A lower bound worked in full for trifluoroethylene (C₂HF₃), (4e, 4o)

The model geometry is planar Cs, with these bond lengths in Å: C1–F1 1.33; C1–C2 1.32; C2–F2 1.32; C2–F3 1.32; C1–H 1.08. Angles: F1–C1–C2 122°, F2–C2–C1 127°, F3–C2–C1 122°, H–C1–C2 123°. Dihedral: F1–C1–C2–F2 0°. H is the Coulomb Hamiltonian of 4 electrons in the 4 natural orbitals of a ¹A′ CASSCF/cc-pVDZ solution, with 18 inner orbitals (15 a′, 3 a″) kept full.

Orbitals (Cs labels; main atomic weights):
1 (a′): σ(C2–F3); F3 2p 69%, C2 2p 20%
2 (a″): π(C1–C2); C1 2p 50%, C2 2p 45%
3 (a″): π*(C1–C2); C2 2p 47%, C1 2p 45%
4 (a′): σ*(C2–F3); C2 2p 36%, F3 2p 22%, C2 2s 21%, non-valence 11%

With E_pq = Σ_σ a†_pσ a_qσ, and leaving out the constant energy of the nuclei and inner orbitals, H = Σ h_pq E_pq + ½ Σ (pq|rs)(E_pq E_rs − δ_qr E_ps). The integrals below, rounded to whole millihartrees (mEh), define this finite model, whose lower bounds say nothing about the continuum. Those not related to them by permutation symmetry are zero.
h₁₁ = −2501, h₂₂ = −1601, h₃₃ = −1334, h₄₄ = −1449, h₁₄ = −14, h₂₃ = −207
(11|11) = 838, (22|22) = 481, (33|33) = 519, (44|44) = 851, (11|22) = 352, (11|33) = 387, (11|44) = 810, (22|33) = 486, (22|44) = 400, (33|44) = 445
(12|12) = 7, (13|13) = 12, (14|14) = 231, (23|23) = 146, (24|24) = 15, (34|34) = 27
(11|14) = 131, (11|23) = 109, (12|13) = 9, (12|24) = −10, (12|34) = −12, (13|24) = −12, (13|34) = −17, (14|22) = −67, (14|23) = −33, (14|33) = −77, (14|44) = 76, (22|23) = 1, (23|33) = 16, (23|44) = 134, (24|34) = 19

Enclose its lowest singlet energy E by a trial state and a certificate short enough to check.

Energy bounds are rounded outwards (lower ones down, upper ones up), and floors on eigenvalues and the certificate's constant are rounded down. Gaps come from the printed energies.

The determinant Φ with occupations |2200⟩ has E₀ = 2h₁₁ + 2h₂₂ + (11|11) + (22|22) + 4(11|22) − 2(12|12) = −5491. These orthogonal functions have its spin:
E₃₂²Φ/2, with coupling to Φ (23|23) = 146, lies −2h₂₂ + 2h₃₃ − (22|22) + (33|33) − 4(11|22) + 4(11|33) + 2(12|12) − 2(13|13) = 702 above it
E₄₁²Φ/2, with coupling to Φ (14|14) = 231, lies −2h₁₁ + 2h₄₄ − (11|11) + (44|44) − 4(11|22) + 4(22|44) + 2(12|12) − 2(24|24) = 2293 above it
E₃₁²E₄₂²Φ/4, with coupling to Φ 0
On Φ and these, H − E₀ has the lower triangle [0; 146, 702; 231, 0, 2293; 0, 231, 146, 3021]. The coefficients 1, −0.2, −0.1, 0.02 give E ≤ −5491 − 54.8136/1.0504 ≤ −5543.18. Full CI, which is numerically exact, gives E ≤ −5544.639, so the correlation energy E₀ − E is 53.639 mEh.

On 4 electrons, H is a sum over pairs of K = (h + h′)/3 + v, where h and h′ act on the pair's two electrons and v is their repulsion. A singlet has on average 3 singlet and 3 triplet pairs. Each costs at least K's lowest eigenvalue for its spin (the D condition). The normalized pair 11 has 2×(−2501)/3 + 838 = −829.3, and 12 has (−2501 − 1601)/3 + 352 ± 7. Here are K's blocks, as rounded lower triangles, each with a floor on its eigenvalues that was proved by exact elimination.
Singlet 11, 14, 22, 23, 33, 44: [−829.3; 178.7, −275.7; 7.0, −14.1, −586.3; 12.7, −24.0, −96.2, −346.3; 12.0, −24.0, 146.0, −75.0, −370.3; 231.0, 100.9, 15.0, 26.9, 27.0, −115.0] ≥ −930.5
Singlet 12, 13, 24, 34: [−1008.3; 49.0, −879.3; −81.7, −45.0, −601.7; −45.0, −98.7, 84.0, −455.7] ≥ −1034.7
Triplet 12, 13, 24, 34: [−1022.3; 31.0, −903.3; 61.7, 21.0, −631.7; 21.0, 64.7, 46.0, −509.7] ≥ −1037.6
Triplet 14: at least −737.7
Triplet 23: at least −638.4
So E ≥ −3×1034.7 − 3×1037.6 = −6216.9, a gap of 1253% of the correlation energy.

Holes give the Q condition. The full shell has the Fock elements F₁₁ = −2501 + 838 + 2×352 − 7 + 2×387 − 12 + 2×810 − 231 = 1185, F₂₂ = −1601 + 481 + 2×352 − 7 + 2×486 − 146 + 2×400 − 15 = 1188, F₃₃ = −1334 + 519 + 2×387 − 12 + 2×486 − 146 + 2×445 − 27 = 1636, F₄₄ = −1449 + 851 + 2×810 − 231 + 2×400 − 15 + 2×445 − 27 = 2439, F₁₄ = −68 and F₂₃ = 268, and the energy tr(h + F) = −437. Its 4 holes have −F for h and the same repulsion, and form 3 singlet and 3 triplet pairs.
Singlet 11, 14, 22, 23, 33, 44: [48.0; 217.3, −167.0; 7.0, −14.1, −311.0; 12.7, −24.0, −124.9, −309.3; 12.0, −24.0, 146.0, −103.7, −571.7; 231.0, 139.5, 15.0, 26.9, 27.0, −775.0] ≥ −851.1
Singlet 12, 13, 24, 34: [−432.0; 28.7, −541.3; −54.3, −45.0, −794.0; −45.0, −71.3, 63.7, −886.3] ≥ −924.7
Triplet 12, 13, 24, 34: [−446.0; 10.7, −565.3; 34.3, 21.0, −824.0; 21.0, 37.3, 25.7, −940.3] ≥ −948.9
Triplet 14: −629.0
Triplet 23: at least −601.4
So E ≥ −437 − 3×924.7 − 3×948.9 = −6057.8, a gap of 957%.

Subtracting squares first does better. Let γ_pq = ⟨E_pq⟩ and Γ_pq,rs = Σ_στ ⟨a†_pσ a†_qτ a_sτ a_rσ⟩ = Γ_qp,sr = Γ_rs,pq in a real state, so that ⟨H⟩ = Σ h_pq γ_pq + ½ Σ (pr|qs) Γ_pq,rs. ‖B‖² is ⟨B†B⟩ summed over any spin components, P†_pq = a†_p↑a†_q↓ + a†_q↑a†_p↓ (one term if p = q), and σ_pq = a†_p σ a_q with Pauli's matrices.
s₁ = ‖P†₁₁ + 0.76P†₁₄ + 0.1P†₄₄‖² = 2.1652 − 1.5776γ₁₁ − 0.5876γ₄₄ − 1.672γ₁₄ + 0.5Γ₁₁,₁₁ + 0.5776Γ₁₄,₁₄ + 0.5776Γ₁₄,₄₁ + 0.005Γ₄₄,₄₄ + 1.52Γ₁₁,₁₄ + 0.1Γ₁₁,₄₄ + 0.152Γ₁₄,₄₄
s₂ = ‖P†₂₂ − 0.25P†₂₃ + 0.2P†₃₃‖² = 1.165 − 1.0625γ₂₂ − 0.1025γ₃₃ + 0.6γ₂₃ + 0.5Γ₂₂,₂₂ + 0.0625Γ₂₃,₂₃ + 0.0625Γ₂₃,₃₂ + 0.02Γ₃₃,₃₃ − 0.5Γ₂₂,₂₃ + 0.2Γ₂₂,₃₃ − 0.1Γ₂₃,₃₃
s₃ = ‖P†₁₄ − 0.07P†₂₂‖² = 2.0049 − γ₁₁ − 0.0049γ₂₂ − γ₄₄ + Γ₁₄,₁₄ + Γ₁₄,₄₁ + 0.00245Γ₂₂,₂₂ − 0.14Γ₁₄,₂₂
s₄ = ‖σ₁₄ − 0.1σ₄₁ + 0.03σ₃₂‖² = 0.03γ₁₁ + 0.0027γ₂₂ + 3γ₄₄ − 2.02Γ₁₄,₁₄ − 1.01Γ₁₄,₄₁ − 0.0018Γ₂₃,₂₃ − 0.0009Γ₂₃,₃₂ + 0.6Γ₁₁,₄₄ − 0.12Γ₁₂,₃₄ − 0.06Γ₁₂,₄₃ + 0.012Γ₁₃,₂₄ + 0.006Γ₁₃,₄₂
s₅ = ‖E₁₄ + 0.1E₄₁ − 0.09E₃₂ − 0.07E₂₃‖² = 0.01γ₁₁ + 0.0081γ₂₂ + 0.0049γ₃₃ + γ₄₄ + 1.01Γ₁₄,₄₁ + 0.013Γ₂₃,₃₂ + 0.2Γ₁₁,₄₄ − 0.194Γ₁₂,₄₃ − 0.158Γ₁₃,₄₂ + 0.0126Γ₂₂,₃₃
s₆ = ‖E₁₂ + 0.84E₁₃‖² = γ₂₂ + 0.7056γ₃₃ + 1.68γ₂₃ + Γ₁₂,₂₁ + 0.7056Γ₁₃,₃₁ + 1.68Γ₁₂,₃₁
s₇ = ‖σ₁₄ + 0.28σ₂₂ − 0.1σ₄₁‖² = 0.03γ₁₁ + 0.2352γ₂₂ + 3γ₄₄ − 2.02Γ₁₄,₁₄ − 1.01Γ₁₄,₄₁ − 0.2352Γ₂₂,₂₂ + 0.6Γ₁₁,₄₄ − 1.008Γ₁₂,₂₄ − 0.504Γ₁₂,₄₂
s₈ = ‖P†₁₁ + 0.52P†₂₂‖² = 1.2704 − γ₁₁ − 0.2704γ₂₂ + 0.5Γ₁₁,₁₁ + 0.1352Γ₂₂,₂₂ + 0.52Γ₁₁,₂₂

In ⟨H⟩ − 235s₁ − 366s₂ − 178.7s₃ − 190.3s₄ − 267s₅ − 9.8s₆ − 18s₇ − 6.5s₈, these coefficients change:
constant: −2.1652×235 − 1.165×366 − 2.0049×178.7 − 1.2704×6.5 ≥ −1301.75
γ₁₁: −2501 + 1.5776×235 + 178.7 − 0.03×190.3 − 0.01×267 − 0.03×18 + 6.5 ≈ −1953.98
γ₂₂: −1601 + 1.0625×366 + 0.0049×178.7 − 0.0027×190.3 − 0.0081×267 − 9.8 − 0.2352×18 + 0.2704×6.5 ≈ −1226.2
γ₃₃: −1334 + 0.1025×366 − 0.0049×267 − 0.7056×9.8 ≈ −1304.71
γ₄₄: −1449 + 0.5876×235 + 178.7 − 3×190.3 − 267 − 3×18 ≈ −2024.11
γ₁₄: −28 + 1.672×235 = 364.92
γ₂₃: −414 − 0.6×366 − 1.68×9.8 ≈ −650.06
Γ₁₁,₁₁: 419 − 0.5×235 − 0.5×6.5 = 298.25
Γ₁₂,₂₁: 7 − 9.8 = −2.8
Γ₁₃,₃₁: 12 − 0.7056×9.8 ≈ 5.09
Γ₁₄,₁₄: 810 − 0.5776×235 − 178.7 + 2.02×190.3 + 2.02×18 = 916.33
Γ₁₄,₄₁: 231 − 0.5776×235 − 178.7 + 1.01×190.3 − 1.01×267 + 1.01×18 ≈ −142.72
Γ₂₂,₂₂: 240.5 − 0.5×366 − 0.00245×178.7 + 0.2352×18 − 0.1352×6.5 ≈ 60.42
Γ₂₃,₂₃: 486 − 0.0625×366 + 0.0018×190.3 ≈ 463.47
Γ₂₃,₃₂: 146 − 0.0625×366 + 0.0009×190.3 − 0.013×267 ≈ 119.83
Γ₃₃,₃₃: 259.5 − 0.02×366 = 252.18
Γ₄₄,₄₄: 425.5 − 0.005×235 ≈ 424.33
Γ₁₁,₁₄: 262 − 1.52×235 = −95.2
Γ₁₁,₂₂: 7 − 0.52×6.5 = 3.62
Γ₁₁,₄₄: 231 − 0.1×235 − 0.6×190.3 − 0.2×267 − 0.6×18 = 29.12
Γ₁₂,₂₄: −20 + 1.008×18 ≈ −1.86
Γ₁₂,₃₁: 18 − 1.68×9.8 ≈ 1.54
Γ₁₂,₃₄: −24 + 0.12×190.3 ≈ −1.16
Γ₁₂,₄₂: −134 + 0.504×18 ≈ −124.93
Γ₁₂,₄₃: −66 + 0.06×190.3 + 0.194×267 ≈ −2.78
Γ₁₃,₂₄: −24 − 0.012×190.3 ≈ −26.28
Γ₁₃,₄₂: −66 − 0.006×190.3 + 0.158×267 ≈ −24.96
Γ₁₄,₂₂: −20 + 0.14×178.7 ≈ 5.02
Γ₁₄,₄₄: 152 − 0.152×235 = 116.28
Γ₂₂,₂₃: 2 + 0.5×366 = 185
Γ₂₂,₃₃: 146 − 0.2×366 − 0.0126×267 ≈ 69.44
Γ₂₃,₃₃: 32 + 0.1×366 = 68.6
Sharing each, unrounded, among its equal moments gives new integrals, and a new K.
Singlet 11, 14, 22, 23, 33, 44: [−706.16; 18.70, −552.43; 3.62, 3.55, −696.63; 12.73, −24.00, −22.41, −260.34; 12.00, −24.04, 69.44, −104.71, −365.45; 29.12, 168.23, 15.00, 26.87, 27.00, −500.76] ≥ −711.09
Singlet 12, 13, 24, 34: [−710.86; 1.42, −694.15; −2.57, −25.62, −668.44; −1.97, −33.18, 44.66, −637.61] ≥ −711.10
Triplet 12, 13, 24, 34: [−705.26; −0.11, −704.32; 0.72, −0.66, −698.44; 0.81, −0.82, 6.66, −691.61] ≥ −705.34
Triplet 14: at least −266.98
Triplet 23: at least −500.00
So E ≥ −1301.75 − 3×711.10 − 3×705.34 = −5551.07, a gap of 12%, and with the short trial state −5551.07 ≤ E ≤ −5543.18.

What each square buys, with the weights optimized afresh each time:
square | E ≥ with those up to it | E ≥ with all but it
s₁ | −5894 | −5832
s₂ | −5828 | −5777
s₃ | −5610.4 | −5700.9
s₄ | −5589.1 | −5588.7
s₅ | −5576.5 | −5577.3
s₆ | −5565.5 | −5569.9
s₇ | −5557.0 | −5559.3
s₈ | −5550.9 | −5557.0

A semidefinite program over all squares of aa, a†a† and a†a (DQG) certifies −5546.115 (a gap of 2.8%, in 0.02 s). Adding T1 and T2′, the sums of two squares of cubic operators whose three-electron terms cancel, gives −5544.646 (a gap of 0.013%, in 0.04 s).